Stability against breakup of a negative biexciton with hole mass 1 and electron mass 10 in a plane

Five point charges move in a continuous plane, with H = Σ pᵢ²/2mᵢ + Σᵢ<ⱼ qᵢqⱼ/rᵢⱼ and ħ = 1. Particles 1 to 5 have charges −1, −1, −1, +1, +1 and masses 10, 10, 10, 1, 1. E is the bottom of the spectrum, at zero total momentum. No exclusion principle is imposed, as if identical particles were bosons or all had different internal states. Labels such as 14 name groups of particles. Is there a bound state, and by how much?

All bounds are rounded outwards (lower ones down, upper ones up). Percentages come from the printed numbers and, except the first trial function's, are rounded down.

By the HVZ theorem the continuum starts at the lowest breakup into two fragments. A trial energy proves binding only against lower bounds on those. A fragment with no attraction counts as 0, and a pair with attraction −g/r and ν = 1/mᵢ + 1/mⱼ has −2g²/ν. Triples are bounded below by a verified local energy (Barta) or by their pairs, and quadruples by a splitting into triples. Upper bounds come from Gaussians or from their own breakups. Rounded outwards:
14, 15, 24, 25, 34, 35: g = 1, ν = 1.1, energy [−1.8182, −1.8181]
124, 125, 134, 135, 234, 235: [−2.2270, −2.2099], at least 21% below its pair 14
145, 245, 345: [−2.0426, −2.0295], at least 11% below its pair 14
1234, 1235: [−3.1364, −2.2099]
1245, 1345, 2345: [−5.2378, −4.2298]

The breakups, up to symmetry, are:
fragments | their charges | energy
1245 + 3 | 0, −1 | [−5.2378, −4.2298]
124 + 35 | −1, 0 | [−4.0452, −4.0280]
1234 + 5 | −2, +1 | [−3.1364, −2.2099]
145 + 23 | +1, −2 | [−2.0426, −2.0295]
123 + 45 | −3, +2 | 0
The lowest is 1245 + 3.

A first trial function is exp(−Σ aᵢⱼrᵢⱼ²), with a₁₄ = a₁₅ = a₂₄ = a₂₅ = a₃₄ = a₃₅ = 0.35 and the rest zero. Its kinetic energy is Σaν ≈ (6 × 0.35 × 1.1) ≈ 2.31. Each ⟨1/r⟩ is √(2π/Ω), where Ω is the pair's resistance in a network of conductances aᵢⱼ: Ω₁₂ = Ω₁₃ = Ω₂₃ = 2.857, Ω₁₄ = Ω₁₅ = Ω₂₄ = Ω₂₅ = Ω₃₄ = Ω₃₅ = 1.905, Ω₄₅ = 1.905. The potential energy is 3 × 1.483 − 6 × 1.816 + 1.816 ≈ −4.63. The total, about −2.32, is 56% short of −5.2378.

Sums of such Gaussians, symmetrized and with every aᵢⱼ locally optimized as a random search adds terms, under a growing cap on their widths, give in ball arithmetic the upper bounds U. Margins are relative, and rounded down.
Gaussians | U | margin below −5.2378 | below −4.2298 (no proof) | seconds
1 | −3.73 | −28.8% | −11.9% | 0.04
4 | −4.65 | −11.3% | 9.93% | 0.2
12 | −4.88 | −6.84% | 15.3% | 0.9
35 | −4.9322 | −5.84% | 16.6% | 2.7
100 | −4.9397 | −5.70% | 16.7% | 10
300 | −4.9405 | −5.68% | 16.8% | 66

The best U is 0.71 below the fragments' own upper bound, but two upper bounds prove nothing. Binding stays unproved until 1245 + 3 can be shown to lie above −4.9405. A separate splitting of H into triples gives E ≥ −7.918, so the binding energy is at most 3.69.

In the last trial state (⟨1/r⟩ is rounded so as to raise the energy, and ⟨r⟩ is uncertified):
pairs | qᵢqⱼ | ⟨1/r⟩ | ⟨r⟩ | ⟨r⟩ of the pair alone
12, 13, 23 | +1 | 1.5548 | 0.828 | –
14, 15, 24, 25, 34, 35 | −1 | 2.7291 | 0.701 | 0.550
45 | +1 | 1.8296 | 0.848 | –